The order of the low levels of He₄H₂⁸⁺ (2 × 3 ladder, R = 1.25 bohr)

Two electrons move in the continuum around fixed nuclei: He(1), H(1) and He(2) are one row of a square grid of spacing R, and He(3), H(2) and He(4) lie beside them in that order, where R = 1.25. In atomic units Ĥ = h₁ + h₂ + 1/r₁₂, with h = −∇²/2 − 2/r_He(1) − 1/r_H(1) − 2/r_He(2) − 2/r_He(3) − 1/r_H(2) − 2/r_He(4). Energies omit the nuclear repulsion, 1/1.25 + 4·2/1.25 + 2·4/1.25 + 4·2/1.7678 + 2·4/2.5 + 2·4/2.7951 ≈ 24.188. The point group is D2h, with He(1) at (−0.63, −1.25, 0) and H(1) at (−0.63, 0, 0) and the others placed by symmetry. Levels are numbered 1¹Ag, 2¹Ag, … in each sector. How much of their order can be proved?

Bounds are rounded outwards (lower ones down, upper ones up). Gaps come from the printed numbers.

The states of h below −2.17 are counted by the eigenvalues above 1 of its Birman–Schwinger kernel. Expanding that in 1710 Sturmians, with a bound on the rest, shows that eigenvalue number 31 is at most 0.978, so there are only 30: 8×ag + 5×b₂u + 5×b₃u + 3×b₁g + 4×b₁u + 2×b₃g + 2×b₂g + au. Gaussian orbitals |i⟩ approximate those, and b₂u + ag more allow for correlation. Bounds on their residuals prove h ≥ Σ eᵢ|i⟩⟨i| − 2.17(1 − P), where P projects on all 32. These are the main ones used below, with their radius about the centre of charge, their mean inverse distance from each kind of centre (which shows where they sit) and their e:

orbital | √⟨r²⟩ | ⟨1/r_He(1)⟩ | ⟨1/r_H(1)⟩ | e
1ag | 1.20 | 0.87 | 0.99 | −7.344
1b₂u | 1.42 | 0.97 | 0.74 | −6.882
1b₃u | 1.40 | 0.86 | 0.91 | −5.958
1b₁g | 1.55 | 0.98 | 0.69 | −5.548
2ag | 1.4 | 0.82 | 1.03 | −5.492
1b₁u | 1.4 | 0.61 | 0.77 | −4.724

Without repulsion a configuration has its bare energy, the sum of its e. A state with an electron outside P is only known to lie above −7.344 − 2.17 = −9.514, a ceiling on every bound from these orbitals. Bazley's projection restores part of the repulsion: by Cauchy–Schwarz, 1/r₁₂ is at least the operator that is (Q r₁₂ Q)⁻¹ on a set Q of configurations and 0 elsewhere, so that replacement lowers every level. Here Q holds all 1024 products, and the true Ĥ in the same space gives upper bounds (38 s). Each gap is relative to the level's distance below the one-electron ion at −7.342.

level | leading configuration (uncertified) | its bare energy | lower | upper | gap
1¹Ag | (1ag)² 90% | −7.344 − 7.344 = −14.688 | −13.974 | −13.947 | 0.41%
1³B₂u | 1ag 1b₂u 99% | −7.344 − 6.882 = −14.226 | −13.738 | −13.729 | 0.14%
1¹B₂u | 1ag 1b₂u 96% | −7.344 − 6.882 = −14.226 | −13.280 | −13.199 | 1.4%
2¹Ag | (1b₂u)² 86% | −6.882 − 6.882 = −13.764 | −13.012 | −12.945 | 1.2%
1³B₃u | 1ag 1b₃u 97% | −7.344 − 5.958 = −13.302 | −12.740 | −12.724 | 0.30%
1¹B₃u | 1ag 1b₃u 87% | −7.344 − 5.958 = −13.302 | −12.573 | −12.533 | 0.77%
1¹B₁g | 1ag 1b₁g 53% | −7.344 − 5.548 = −12.892 | −12.442 | −12.431 | 0.22%
1³B₁g | 1ag 1b₁g 59% | −7.344 − 5.548 = −12.892 | −12.377 | −12.361 | 0.32%
1³Ag | 1ag 2ag 99% | −7.344 − 5.492 = −12.836 | −12.215 | −12.188 | 0.56%
2³B₁g | 1b₂u 1b₃u 60% | −6.882 − 5.958 = −12.840 | −12.187 | −12.153 | 0.71%
3¹Ag | 1ag 2ag 92% | −7.344 − 5.492 = −12.836 | −11.992 | −11.888 | 2.3%
2³B₃u | 1b₂u 1b₁g 95% | −6.882 − 5.548 = −12.430 | −11.878 | −11.849 | 0.64%
2¹B₁g | 1b₂u 1b₃u 50% | −6.882 − 5.958 = −12.840 | −11.838 | −11.691 | 3.4%
2³B₂u | 1b₂u 2ag 98% | −6.882 − 5.492 = −12.374 | −11.799 | −11.775 | 0.54%
2¹B₃u | 1b₂u 1b₁g 78% | −6.882 − 5.548 = −12.430 | −11.607 | −11.482 | 3.0%
2¹B₂u | 1b₂u 2ag 93% | −6.882 − 5.492 = −12.374 | −11.605 | −11.530 | 1.8%
1³B₁u | 1ag 1b₁u 98% | −7.344 − 4.724 = −12.068 | −11.489 | −11.468 | 0.51%
1¹B₁u | 1ag 1b₁u 95% | −7.344 − 4.724 = −12.068 | −11.404 | −11.359 | 1.1%
4¹Ag | (1b₃u)² 89% | −5.958 − 5.958 = −11.916 | −11.300 | −11.265 | 0.89%
1¹B₃g | 1b₂u 1b₁u 77% | −6.882 − 4.724 = −11.606 | −11.076 | −11.061 | 0.40%
3³B₂u | 1b₃u 1b₁g 99% | −5.958 − 5.548 = −11.506 | −11.067 | −11.052 | 0.40%
1³B₃g | 1b₂u 1b₁u 89% | −6.882 − 4.724 = −11.606 | −11.063 | −11.047 | 0.43%

The same calculation puts every other level at −10.975 or above, so exactly 12·1 + 10·3 = 42 states lie lower, counting each level's spin and spatial degeneracy. The proved order is 1¹Ag < 1³B₂u < 1¹B₂u < 2¹Ag < 1³B₃u < 1¹B₃u < 1¹B₁g < 1³B₁g < 1³Ag < 2³B₁g < 3¹Ag < 2³B₃u < {2¹B₁g, 2³B₂u} < {2¹B₃u, 2¹B₂u, 1³B₁u} < 1¹B₁u < 4¹Ag < {1¹B₃g, 3³B₂u, 1³B₃g}, with chains of overlapping enclosures in braces. Within braces, 2¹B₂u lies below 1³B₁u. Repulsion puts 2³B₃u below 2¹B₁g, although 1b₂u 1b₁g starts 0.410 above 1b₂u 1b₃u.

Separate Temple–Lehmann bounds with correlated Gaussians narrow 1¹Ag to [−13.951352, −13.950453], 1³B₂u to [−13.730241, −13.730011] and 1¹B₂u to [−13.211416, −13.210946].

Where one configuration makes up at least half of both a triplet and a singlet of the same symmetry, the best of these enclosures test Hund's rule. The means are those of the pure configuration in each spin:

configuration | levels | ⟨r₁₂⟩ | ⟨1/r₁₂⟩ | singlet − triplet | lower level
1ag 1b₂u | 1³B₂u, 1¹B₂u | 2.20, 1.18 | 0.505, 1.11 | [0.518595, 0.519295] | triplet
1ag 1b₃u | 1³B₃u, 1¹B₃u | 1.91, 1.48 | 0.605, 0.930 | [0.151, 0.207] | triplet
1ag 1b₁g | 1³B₁g, 1¹B₁g | 1.85, 1.75 | 0.622, 0.855 | [−0.081, −0.054] | singlet
1ag 2ag | 1³Ag, 3¹Ag | 1.72, 1.56 | 0.659, 0.964 | [0.196, 0.327] | triplet
1b₂u 1b₃u | 2³B₁g, 2¹B₁g | 1.88, 1.77 | 0.614, 0.858 | [0.315, 0.496] | triplet
1b₂u 1b₁g | 2³B₃u, 2¹B₃u | 2.11, 1.70 | 0.575, 0.952 | [0.242, 0.396] | triplet
1b₂u 2ag | 2³B₂u, 2¹B₂u | 2.06, 1.49 | 0.603, 0.905 | [0.170, 0.269] | triplet
1ag 1b₁u | 1³B₁u, 1¹B₁u | 1.86, 1.65 | 0.622, 0.772 | [0.064, 0.130] | triplet
1b₂u 1b₁u | 1³B₃g, 1¹B₃g | 1.91, 1.88 | 0.604, 0.668 | [−0.029, 0.002] | undecided